Gap of a frustration-free condensate with 4 modes

N bosons with annihilators a, b, c, d have the Hamiltonian H/N, where H = B₁†B₁ + B₂†B₂ + B₃†B₃ + B₄†B₄ + B₅†B₅ + B₆†B₆ and
B₁ = a² − 4b²
B₂ = ac − 2bd
B₃ = ad − 2bc
B₄ = bc − bd
B₅ = c² − cd
B₆ = cd − d²
Bound the least nonzero level Δ as N → ∞.

All bounds are rounded outwards (lower ones down, upper ones up). The percentage width comes from the printed bounds.

H is a sum of positive terms hᵢⱼ, one for each pair of particles. On monomials in the creation operators it acts by differentiation, and is an integer matrix. It conserves n(c) + n(d). Two particles: H = [[2,−8], [−8,32]] on a²,b²; H = [[1,0,0,−2], [0,1,−2,0], [0,−2,5,−1], [−2,0,−1,5]] on ac,ad,bc,bd; H = [[2,−1,0], [−2,2,−2], [0,−1,2]] on c²,cd,d²; and H = 0 on any other pair. So a pair term has norm 34.

Upper bounds. A condensate φ on which every B vanishes has zero energy. Move one boson to an eigenvector of the weighted sum of ∇B∇Bᵀ/|φ|². That state is an eigenstate of H/N up to an error of order 1/√N, so each nonzero eigenvalue x is at least Δ. A search for condensates with low x gave these examples. By amplitudes a:b:c:d,
2:−1:0:0 has [[16,32,0,0], [32,64,0,0], [0,0,9,7], [0,0,7,9]]/5, x(5x − 2)(5x − 16)(x − 16) = 0, so Δ ≤ 2/5.
0:0:1:1 has [[1,−2,0,0], [−2,4,0,0], [0,0,1,−1], [0,0,−1,1]], x²(x − 2)(x − 5) = 0, so Δ ≤ 2.
2:1:6:6 has [[88,−176,0,0], [−176,352,0,0], [0,0,81,−81], [0,0,−81,81]]/77, x²(77x − 162)(7x − 40) = 0, so Δ ≤ 162/77.
2:1:1:1 has [[18,−36,0,0], [−36,72,0,0], [0,0,11,−11], [0,0,−11,11]]/7, x²(7x − 22)(7x − 90) = 0, so Δ ≤ 22/7.
2:1:2:2 has [[24,−48,0,0], [−48,96,0,0], [0,0,17,−17], [0,0,−17,17]]/13, x²(13x − 34)(13x − 120) = 0, so Δ ≤ 34/13.

Lower bounds. H² sums products of pair terms that coincide (≥ 0), share one particle (T) or are disjoint (R ≥ 0). If T + tR ≥ κH for n particles and some fixed t, averaging over the n-subsets of N particles gives T + tR(n − 3)/(N − 3) ≥ κH(N − 2)/(n − 2). For large N the left side is at most H², so Δ ≥ κ/(n − 2). For n = 3, κ is the least generalized eigenvalue away from the zero mode. On the classes of connected states on which H acts:
a³,ab²: H = [[6,−8], [−24,32]], T = [[24,−32], [−96,128]], κ = 4
a²b,b³: H = [[2,−24], [−8,96]], T = [[128,−1536], [−512,6144]], κ = 64
a²c,a²d,abc,abd,b²c,b²d: H = [[4,0,0,−2,−8,0], [0,4,−2,0,0,−8], [0,−4,6,−1,0,−4], [−4,0,−1,6,−4,0], [−8,0,0,−2,42,−2], [0,−8,−2,0,−2,42]], T = [[10,0,0,8,−88,16], [0,10,8,0,16,−88], [0,16,18,−2,8,−136], [16,0,−2,18,−136,8], [−88,16,4,−68,692,−148], [16,−88,−68,4,−148,692]], (6κ² − 89κ + 16)(34κ³ − 643κ² − 1014κ + 2488) = 0, κ = −2.659
ac²,acd,ad²,bc²,bcd,bd²: H = [[4,−1,0,0,−2,0], [−2,4,−2,−4,0,−4], [0,−1,4,0,−2,0], [0,−2,0,12,−2,0], [−4,0,−4,−4,12,−4], [0,−2,0,0,−2,12]], T = [[10,−4,8,8,−20,12], [−8,18,−8,−40,20,−40], [8,−4,10,12,−20,8], [8,−20,12,94,−34,14], [−40,20,−40,−68,108,−68], [12,−20,8,14,−34,94]], (κ − 5)(6κ² − 43κ + 18)(5κ² − 62κ + 61) = 0, κ = (43 − √1417)/12
c³,c²d,cd²,d³: H = [[6,−2,0,0], [−6,6,−4,0], [0,−4,6,−6], [0,0,−2,6]], T = [[30,−16,6,0], [−48,42,−32,18], [18,−32,42,−48], [0,6,−16,30]], (κ − 2)(κ − 5)(κ − 8) = 0, κ = 2
That proves nothing.
For n = 4, t = 1, κ is the least generalized eigenvalue away from the zero mode. On the classes of connected states on which H acts:
a⁴,a²b²,b⁴: H = [[12,−8,0], [−48,34,−48], [0,−8,192]], T + R = [[120,−96,384], [−576,768,−9216], [384,−1536,30720]], κ² − 170κ + 1536 = 0, κ = 85 − √5689
a³b,ab³: H = [[6,−24], [−24,96]], T + R = [[408,−1632], [−1632,6528]], κ = 68
the 8 states connected to a³c: κ = −2.698
the 9 states connected to a²c²: (7κ² − 233κ + 1182)(322κ³ − 13747κ² + 106975κ − 98220)(431κ³ − 24265κ² + 278382κ − 397448) = 0, κ = 1.059
the 8 states connected to ac³: (κ − 10)(61κ² − 1022κ + 2632)(65κ² − 1718κ + 9128)(23κ² − 818κ + 5560) = 0, κ = 3.178
c⁴,c³d,c²d²,cd³,d⁴: H = [[12,−3,0,0,0], [−12,12,−6,0,0], [0,−9,12,−9,0], [0,0,−6,12,−12], [0,0,0,−3,12]], T + R = [[144,−60,16,0,0], [−240,192,−120,48,0], [96,−180,208,−180,96], [0,48,−120,192,−240], [0,0,16,−60,144]], (κ − 4)(3κ − 28)(3κ − 44)(κ − 20) = 0, κ = 4
That proves nothing.

Lower bounds on Δ as n grows. Knabe's version uses only the n-particle gap ε and the pair term's norm, and the other columns are κ/(n − 2):
n | largest matrix | gap ε of H ≥ | Knabe (ε − 34)/(n − 2) | t = 0 | t = 1 | t = 100 | seconds
3 | 6 | 0.6893 | none | fails (≈ −2.7) | fails (≈ −2.7) | fails (≈ −2.7) | 0.03
4 | 9 | 1.106 | none | fails (≈ −1.5) | fails (≈ −1.3) | 0.0645 | 0.05
5 | 12 | 1.524 | none | fails (≈ −0.85) | fails (≈ −0.65) | 0.245 | 0.05
7 | 20 | 2.343 | none | fails (≈ −0.24) | fails (≈ −0.084) | 0.327 | 0.06
10 | 36 | 3.552 | none | 0.0731 | 0.146 | 0.359 | 0.2
15 | 72 | 5.555 | none | 0.230 | 0.257 | 0.376 | 0.4
25 | 182 | 9.557 | none | 0.314 | 0.324 | 0.387 | 2

So 0.387 ≤ Δ ≤ 2/5, a width of 3.3% of the upper bound. A worst state (uncertified) at n = 25, t = 100 has mean composition 77:19:2:2%, against 80:20:0:0% for the best condensate above.